Weighted clusters for the spin-1/2 Heisenberg model on a six-coordinated tetragonal net, J = (1, 0.8, 0.5)

Spins 1/2 sit on an infinite six-coordinated tetragonal net. Its 3D cell has eight sites (A1 to A8), and A3(0,0,1) is A3 shifted by (0,0,1) cells. Each cell's 24 bonds form three symmetry classes:
class 1, J₁ = 1: A1–A3, A1–A3(0,0,1), A2–A5, A2–A5(0,0,1), A4–A6, A4–A6(0,0,−1), A7–A8, A7–A8(0,0,−1) (making chains)
class 2, J₂ = 0.8: A1–A1(0,0,1), A2–A2(0,0,1), A3–A3(0,0,1), A4–A4(0,0,1), A5–A5(0,0,1), A6–A6(0,0,1), A7–A7(0,0,1), A8–A8(0,0,1) (making chains)
class 3, J₃ = 0.5: A1–A2, A1–A6(1,0,−2), A2–A8(1,0,1), A3–A4, A3–A5(0,1,−1), A4–A7(0,1,2), A5–A7, A6–A8 (making chains)
H = Σ J Sᵢ·Sⱼ counts each bond once, with ħ = 1. Bound the ground-state energy per site, e.

Bounds are rounded outwards (lower ones down, upper ones up). Unless stated otherwise, gaps and percentages come from the printed numbers.

Let c₁, c₂, c₃ be the means of ⟨S·S⟩ over each class. Then e = c₁ + 0.8 c₂ + 0.5 c₃. Adding angular momenta shows 2c₂ + 2c₃ ≥ −3/2 on a four-arm star (A1, A2, A1(0,0,1), A1(0,0,−1), A6(1,0,−2)), 2c₁ + 2c₂ + 2c₃ ≥ −2 on a six-arm star (A1, A2, A3, A1(0,0,1), A1(0,0,−1), A3(0,0,1), A6(1,0,−2)) and 2c₁ + c₂ ≥ −3/4 on a triangle (A1, A3, A1(0,0,−1)). Multiplying by 0.05, 0.2 and 0.3 and summing gives e ≥ −0.7000.

Any state bounds e from above. These repeat a unit along the given cell vectors, perhaps with commuting or disjoint gates on top, so that interval arithmetic can evaluate them on the infinite lattice.
optimized unit | repeated by | e ≤
24 unentangled spins | (1,0,1) (0,1,2) (0,0,3) | −0.35 + 10⁻⁶
24 spins with 72 commuting gates exp(−iθSᶻSᶻ), one a bond, in local axes | (1,0,1) (0,1,2) (0,0,3) | −0.4495
two 12-site clusters | (1,0,1) (0,1,2) (0,0,3) | −0.4292
two 12-site clusters joined by five 4-site gates | (1,0,1) (0,1,2) (0,0,3) | −0.4495

For Anderson's cluster bound, spread one cell's total couplings, 8 for c₁, 6.4 for c₂ and 4 for c₃, over the matching terms in a cluster, to make an operator W. Averaged over its symmetry copies, ⟨W⟩ = 8e in the ground state, so e ≥ λ/8 for its lowest eigenvalue λ. The weights can be tuned, and other terms added with weights that cancel over equivalent places, since neither changes that average. These are five of 46 clusters tried with tuned weights, each the best trade-off of bound and simplicity in its size range, except V, picked as a weaker contrast:
I, A1 with its six neighbours: A1, A3, A3(0,0,1), A1(0,0,1), A1(0,0,−1), A2, A6(1,0,−2)
II, A1 with its six neighbours and two further sites: A1, A3, A3(0,0,1), A1(0,0,1), A1(0,0,−1), A2, A6(1,0,−2), A3(0,0,−1), A3(0,0,2)
III, a triangle with eight of its ten neighbours: A1, A3, A1(0,0,−1), A3(0,0,1), A3(0,0,−1), A1(0,0,1), A1(0,0,−2), A2(0,0,−1), A6(1,0,−2), A2, A6(1,0,−3)
IV, a triangle with its ten neighbours: A1, A3, A1(0,0,−1), A3(0,0,1), A3(0,0,−1), A1(0,0,1), A1(0,0,−2), A2(0,0,−1), A6(1,0,−2), A2, A6(1,0,−3), A4, A5(0,1,−1)
V, a class-2 bond with its nine neighbours and two further sites: A1, A1(0,0,1), A3(0,0,1), A3, A3(0,0,2), A1(0,0,−1), A1(0,0,2), A2, A6(1,0,−1), A2(0,0,1), A6(1,0,−2), A8(1,0,1), A8(1,0,−1)

The table has certified lower bounds on e, with the number of free weights in brackets. The gap is from a row's best bound to the best trial state's energy, relative to that energy's magnitude, 0.4495.
cluster | sites | bonds by class | equal weights | tuned weights | added pair terms | added four-site terms | gap | seconds
I | 7 | 4+3+2 | −0.6586 | −0.5609 (2) | none free | none free | 25% | <0.1
II | 9 | 6+5+2 | −0.6501 | −0.5596 (4) | −0.5584 (6) | −0.5455 (24) | 21% | 0.4
III | 11 | 6+7+4 | −0.6861 | −0.5498 (6) | −0.5453 (12) | −0.5428 (72) | 21% | 8
IV | 13 | 6+7+6 | −0.6859 | −0.5453 (7) | −0.5432 (21) | not run | 21% | 2
V | 13 | 6+7+6 | −0.6718 | −0.5488 (7) | −0.5356 (20) | not run | 19% | 3
On V, tuned weights close 55% of the gap from −0.6718 and added pair terms 5.9%.

Number the sites of IV from 1 to 13. Each row's terms share its weight evenly.
for | terms | equal weight | mean in a ground state of that W | tuned weight
c₁ | 1–2, 2–3 | 8/3 | −0.087 | 4.3
c₁ | 1–4, 3–5 | 8/3 | −0.099 | 2.7
c₁ | 4–6, 5–7 | 8/3 | −0.674 | 1
c₂ | 1–3 | 32/35 | −0.422 | 2.1
c₂ | 1–6, 3–7 | 64/35 | 0.047 | 2.1
c₂ | 2–4, 2–5 | 64/35 | −0.192 | 2.2
c₂ | 8–10, 9–11 | 64/35 | −0.598 | 0
c₃ | 1–9, 3–8 | 4/3 | −0.336 | 1.3
c₃ | 1–10, 3–11 | 4/3 | −0.336 | 1.3
c₃ | 2–12, 2–13 | 4/3 | −0.417 | 1.4
Equal weights let c₁ be −0.674 on 4–6 but −0.087 on the equivalent 1–2. Tuning gives these two terms the weights 0.50 and 2.2, and both means become −0.120 in a mixture of the tuned W's lowest states. For total Sᶻ = 1/2, 3/2, 5/2, 7/2, 9/2, W's lowest levels are −4.3632, −4.2942, −4.1680, −3.9619, −3.1193, and no other sector goes below the least of them. With these rounded weights, interval Cholesky factorization proves W ≥ −4.3632, so e ≥ −0.5454. The table's −0.5453 comes from a separate certificate, with the weights tuned to seven decimals.

That optimum still tells apart operators that the lattice makes equivalent. Added terms equalize the sets (a), (b) and (c) in turn, each the best of up to four tried, using six of the 14 further free weights.
set | added terms | mean just before its turn | weight
(a) | S·S on 1–12, 3–13 | 0.064 | −0.45
(a) | S·S on 2–8, 2–9 | 0.054 | −0.1
(a) | S·S on 4–10, 5–11 | 0.082 | 0.55
(b) | S·S on 1–8, 3–9 | 0.206 | −0.54
(b) | S·S on 4–12, 5–13 | 0.206 | −0.16
(b) | S·S on 6–10, 7–11 | 0.216 | 0.7
(c) | S·S on 1–13, 3–12 | 0.059 | −0.36
(c) | S·S on 2–10, 2–11 | 0.060 | −0.04
(c) | S·S on 4–9, 5–8 | 0.073 | 0.4
The ten earlier weights are now 3.97, 3.08, 0.95, 2.61, 2.61, 1.14, 0.04, 1.68, 1.8, 0.52. With this rounding, W ≥ −4.3508, so e ≥ −0.5439, a gain of 0.0015. With unrounded weights, the three steps bring 30%, 44% and 26% of the gain. The table's −0.5432 comes from a separate certificate, with all 21 free weights tuned to seven decimals.

The best lower bound is the table's entry for V with added pair terms, whose certificate isn't printed. So −0.5356 ≤ e ≤ −0.4495, which is 0.0995 to 0.1856 below the unentangled state's −0.35.
uncertified mean | optimum of cluster V | best trial state | difference × coefficient in e
c₁ | −0.1564 | −0.2011 | −0.0447
c₂ | −0.2790 | −0.1919 | 0.0697
c₃ | −0.3118 | −0.1900 | 0.0609
The last column adds up to 0.0859, which differs from cluster V's gap of 0.0861 owing to rounding.

Retuning cluster IV, without added terms, at other values of J₂ gives these bounds, beside its uncertified means:
J₂ | e ≥ | c₁ | c₂ | c₃
0.2 | −0.5152 | −0.41 | 0.18 | −0.28
0.4 | −0.4850 | −0.37 | 0.10 | −0.31
0.6 | −0.4942 | −0.21 | −0.18 | −0.35
1 | −0.6169 | −0.10 | −0.38 | −0.29
1.2 | −0.6974 | −0.05 | −0.43 | −0.25
1.6 | −0.8758 | −0.04 | −0.46 | −0.22
Used as a trial state at another J₂, the original ground state has energy e + (c₂)(J₂ − 0.8), which can't be below that row's bound. Since e ≤ −0.4495, J₂ = 1.6 gives c₂ ≥ (−0.8758 + 0.4495)/0.8 ≥ −0.533 and J₂ = 0.4 gives c₂ ≤ (−0.4850 + 0.4495)/(−0.4) ≤ 0.089.